Quantum Max Cut on a ring of 11 with second-neighbour bonds

On 11 qubits, hᵢⱼ = (1 − SWAPᵢⱼ)/2 projects on a singlet. Bound the top eigenvalue λ of Σ hᵢⱼ over the 22 edges 1–2, 1–3, 1–10, 1–11, 2–3, 2–4, 2–11, 3–4, 3–5, 4–5, 4–6, 5–6, 5–7, 6–7, 6–8, 7–8, 7–9, 8–9, 8–10, 9–10, 9–11, 10–11.

Bounds are rounded outwards (lower ones down, upper ones up). Percentages come from the printed bounds, and the share of λ that the matching achieves is rounded down.

Any state's score bounds λ from below. A maximum cut, {1,4,5,8,9,11} | {2,3,6,7,10}, misses 1–11, 2–3, 4–5, 6–7, 8–9, 9–11, and scores 16/2 as a product state. Singlets on the matching 1–11, 2–4, 3–5, 6–8, 7–9 leave 1/4 on the other edges, and score 5 + 17/4 = 9.25.

From above, a star of d edges has Σh ≤ (d+1)/2, so the positive parts of 2⟨h⟩ − 1 form a fractional matching. Its dual, yᵢ + yⱼ ≥ 1 with y = 1/2 on every vertex, gives λ ≤ (22 + 5.5)/2 = 13.75.

Squares of Hermitian operators are nonnegative, and expand by h² = h and {hᵢⱼ, hᵢₖ} = (hᵢⱼ + hᵢₖ − hⱼₖ)/2. Images are under the 22 symmetries generated by (1 2)(3 11)(4 10)(5 9)(6 8) and (2 11)(3 10)(4 9)(5 8)(6 7).
  (10 − 4(h₁,₂ + h₁,₁₁) − 5(h₁,₃ + h₁,₁₀))² = 100 − 36(h₁,₂ + h₁,₁₁) − 42.5(h₁,₃ + h₁,₁₀) − 10(h₂,₃ + h₂,₁₀ + h₃,₁₁ + h₁₀,₁₁) − 8h₂,₁₁ − 12.5h₃,₁₀, weight 1, 11 images
The weighted sum is ≥ 0, with constant 11×100 = 1100. Dropping non-edges, each coefficient of −h should reach 93:
  11 edges like 1–2: 2×36 + 2×10 = 92, short by 1 each
  11 edges like 1–3: 2×42.5 + 8 = 93
Since h ≤ 1, λ ≤ (1100 + 11)/93 < 11.9463.

Diagonalization certifies 10.7574 ≤ λ ≤ 10.7575. Measured from the lower end, the stars are 28% off and these squares 11%. At level k of a hierarchy, a semidefinite program finds the best sum of squares of degree-k polynomials in Paulis or swaps:
  Pauli level 1 (5 moments): λ ≤ 14.5900, 36% off
  swap level 1 (65 moments): λ ≤ 11.3280, 5.3% off
  Pauli level 2 (65 moments): λ ≤ 11.1160, 3.3% off
  swap level 1 plus products of two edges (348 moments, 0.8 s): λ ≤ 10.7789, 0.20% off

Uncertified ⟨h⟩ at swap level 1 (in brackets, one of several top eigenstates, symmetrized), for one edge of each symmetry class: 0.37 (0.33) on 1–2, 0.66 (0.64) on 1–3. The relaxation puts 17.870 on the 55 pairs within {1…11}, where a total spin ≥ 1/2 allows (11 − 1)(11 + 3)/8 = 17.5. That constraint alone gives 11.1072, closing 39% of the gap.

Total spin 11/2 scores 0. For each lower total spin S, the top eigenvalue, and its bound from swap level 1 with ⟨hS²⟩ = S(S+1)⟨h⟩ imposed:
  S = 9/2, irrep [10,1], dimension 11 − 1 = 10: 3.102; bound 3.378
  S = 7/2, irrep [9,2], dimension 55 − 11 = 44: 5.862; bound 6.339
  S = 5/2, irrep [8,3], dimension 165 − 55 = 110: 8.174; bound 8.569
  S = 3/2, irrep [7,4], dimension 330 − 165 = 165: 9.765; bound 10.156
  S = 1/2, irrep [6,5], dimension 462 − 330 = 132: 10.757; bound 11.108
Only S = 1/2 has a bound reaching λ.

By the printed squares alone, the matching achieves 9.25/11.9463 ≥ 77.4% of λ.